Proving the ground-state spin of a seven-site cluster with 14 bonds as a hopping varies

The seven sites have one orbital each, and the 14 bonds are 1–2–…–7, 1–7, 2–4, 2–5, 2–6, 3–7, 4–6, 4–7 and 5–7. The Hamiltonian is H = −t Σ hᵢⱼ + U Σ nᵢ↑nᵢ↓, where hᵢⱼ = Σσ (c†ᵢσ cⱼσ + h.c.) hops along a bond. Here t = −1 and U = 12, so energies are in units of |t|.

Let H(λ) be this Hamiltonian with the hopping on 4–5 and 4–6 multiplied by λ. E(S) is the finite model's lowest energy with four electrons and total spin S. Which spin is lowest at each point of 0.2 ≤ λ ≤ 0.8?

Lower bounds are rounded down, intervals where the spin is proved are rounded inwards, and those that contain a crossing outwards. Percentages come from the printed intervals.

Values on a grid prove nothing in between, but each E is a minimum of functions linear in λ, and so is concave. It therefore lies above the chord through any two lower bounds, between their points, and below the straight line ⟨H(λ)⟩ of any one trial state, whose slope is that state's hopping energy on the scaled bonds per unit λ. The lower bounds below come from verified Cholesky factorizations (the numbers of multiplets are 196 for S = 0 and 210 for S = 1; 0.2 s in all), and the lines from the lowest state at each point, rounded upwards.

λ | E(0) ≥ | line above E(0) | E(1) ≥ | line above E(1) | other spins ≥
0.2 | −6.1967 | −6.2542 + 0.2881λ | −6.1432 | −6.1908 + 0.2387λ | −4.7677
0.5 | −6.1316 | −6.2041 + 0.1453λ | −6.1234 | −6.0657 − 0.1152λ | −4.7770
0.53 | −6.1274 | −6.1966 + 0.1307λ | −6.1274 | −6.0465 − 0.1524λ | −4.7832
0.8 | −6.1102 | −6.1064 − 0.0046λ | −6.2126 | −5.8354 − 0.4713λ | −4.8810

The lines above E(0) from λ = 0.2 and 0.5 meet at λ ≈ 0.351, at a height of −6.1531. The nearest rival chord, under E(1), is at −6.1332 there and clears both ends too, so S = 0 on that whole interval. The points were chosen one at a time, each near the middle of a long stretch that was still open. Using every interval's chords and the lines from its two ends, they decide this much:

point added | proved | share of the range left open
0.2 and 0.8 | S = 0 on (0.2, 0.332); S = 1 on (0.634, 0.8) | 50%
0.5 | S = 0 on (0.2, 0.518); S = 1 on (0.545, 0.8) | 4.5%
0.53 | S = 0 on (0.2, 0.5297); S = 1 on (0.5306, 0.8) | 0.15%

The singlet and the triplet cross somewhere in 0.5297 ≤ λ ≤ 0.5306. At λ = 0.53 their lines' slopes are 0.1307 and −0.1524, so raising λ favours the triplet.